A ground-state bootstrap for a spin-½ chain with XZ and X terms

Each site n ∈ ℤ has a spin ½, with Pauli matrices Xₙ, Yₙ, Zₙ, and

H = Σₙ [XₙZₙ₊₁ − 0.5 Xₙ].

Without a trial state, bound ⟨ZₙZₙ₊₁⟩ and the energy per site, e, in every translation-invariant ground state.

Bounds are rounded outwards (lower ones down, upper ones up). Widths and percentages come from the printed bounds.

A ground state is stationary and no local operator A can lower its energy, so ⟨[H, A]⟩ = 0 and ⟨A†[H, A]⟩ ≥ 0. Here

[H, Xₙ] = 2i(Xₙ₋₁Yₙ),
[H, Yₙ] = 2i(−0.5Zₙ − Xₙ₋₁Xₙ + ZₙZₙ₊₁),
[H, Zₙ] = 2i(0.5Yₙ − YₙZₙ₊₁).

A semidefinite program over locally translation-invariant density matrices on three spins gives only ⟨ZₙZₙ₊₁⟩ ≥ −1. Each line adds one equation, or the real part of one inequality, rescaled and with its strings translated to the origin. It was picked for its gain and brevity, from up to 12 violated ones tried at that step. Its value at the previous optimum and the program's new bound follow.
- A = 2Y₂ + 2iX₁X₂ − iZ₁X₂: ⟨5X₁ + 2Z₁ − 4X₁X₂ − 32X₁Z₂ + 4Z₁Z₂⟩ ≥ 16 (was −4.00), and now ⟨ZₙZₙ₊₁⟩ ≥ −0.612.
- A = Y₁X₂ + 2iZ₁X₂: ⟨5X₁ − 2X₁Z₂⟩ ≥ 4 (was 1.79), and now ⟨ZₙZₙ₊₁⟩ ≥ −0.418.
- A = Y₁: ⟨Z₁ + 2X₁X₂ − 2Z₁Z₂⟩ = 0 (was 1.34), and now ⟨ZₙZₙ₊₁⟩ ≥ −0.080.
- A = Z₁Y₂X₃: ⟨Y₁Y₂X₃ − Z₁Z₂X₃⟩ = 0 (was 0.22), and now ⟨ZₙZₙ₊₁⟩ ≥ −0.057.

Starting afresh from ⟨ZₙZₙ₊₁⟩ ≤ 1:
- A = 2X₂ − Z₂ − iX₁Y₂: ⟨2X₁ + Z₁ − 2X₁X₂ − 8X₁Z₂ − 2Z₁Z₂ − 2X₁Z₃⟩ ≥ 4 (was −2.00), and now ⟨ZₙZₙ₊₁⟩ ≤ 0.657.
- A = X₁X₂ − 2iY₁X₂ + 2Z₁X₂: ⟨Z₁ − 2X₁X₂ + 6X₁Z₂ + 2Z₁Z₂⟩ ≤ −4 (was −1.63), and now ⟨ZₙZₙ₊₁⟩ ≤ 0.442.
- A = Y₁: ⟨Z₁ + 2X₁X₂ − 2Z₁Z₂⟩ = 0 (was −0.76), and now ⟨ZₙZₙ₊₁⟩ ≤ 0.357.
- A = Z₁Y₂: ⟨Y₁Y₂ − Z₁Z₂ + 2Z₁Z₂Z₃⟩ = 0 (was −1.12), and now ⟨ZₙZₙ₊₁⟩ ≤ 0.355.

Starting afresh from e ≤ 0.964:
- A = X₁Z₂ + 2Y₁Y₂ + 2iY₁Z₂: ⟨25X₁ + 20Z₁ − 8X₁X₂ − 44X₁Z₂ − 4Z₁X₂ − 8X₁X₃ − 8Z₁Z₃ + 16X₁Z₂X₃ + 8Z₁X₂Z₃⟩ ≥ 8 (was −86.38), and now e ≤ 0.347.
- A = X₁ − 2iY₂ + 2X₁X₂: ⟨9X₁Z₂ + X₁Y₂Y₃ + 2X₁Z₂X₃ − X₁Z₂Z₃⟩ ≤ −4 (was 4.98), and now e ≤ −0.122.
- A = Y₁X₂ + 2iZ₁X₂: ⟨5X₁ − 2X₁Z₂⟩ ≥ 4 (was −2.48), and now e ≤ −0.635.

The state may be averaged over complex conjugation and over the Pauli strings that commute with H, which settles many equations. With the remaining ones that fit the window (for single strings A within it), and the inequalities of all A on k adjacent spins, the bounds are as follows. Widths are those of e, relative to the estimate |e| ≈ 0.94744 from the trial state below.

spins | k | equations | ⟨ZₙZₙ₊₁⟩ | e | width / |e| | time
3 | 2 | 7 | 0.090 to 0.245 | −0.9527 to −0.893 | 6.3% | 0.08 s
4 | 3 | 28 | 0.150 to 0.187 | −0.9527 to −0.9462 | 0.69% | 0.4 s
5 | 3 | 121 | 0.1727 to 0.187 | −0.947899 to −0.9462 | 0.18% | 1 s
6 | 3 | 496 | 0.1728 to 0.1791 | −0.947899 to −0.94710 | 0.084% | 37 s

A matrix-product state of bond dimension 16 has ⟨ZₙZₙ₊₁⟩ = 0.1773 and proves e ≤ −0.94744. On five spins:

conditions | ⟨ZₙZₙ₊₁⟩
equations only | −0.377 to 0.502
equations, k = 1 | −0.349 to 0.467
equations, k = 2 | 0.143 to 0.189
equations, k = 3 | 0.1727 to 0.187
e ≤ −0.94744 only | 0.129 to 0.208
equations, k = 3, e ≤ −0.94744 | 0.1727 to 0.1778

The interval from commutators, of width 0.0143, is 5.5 times narrower than the one from the trial energy, of width 0.079. On five spins positivity alone gives e ≥ −0.948318, and commutators raise that to −0.947899, closing about 48% of its gap to −0.94744. Without a trial state, the best bounds are 0.1728 ≤ ⟨ZₙZₙ₊₁⟩ ≤ 0.1791 and −0.947899 ≤ e ≤ −0.94710. They come from the first table's row for six spins. The programs' certificates are not printed.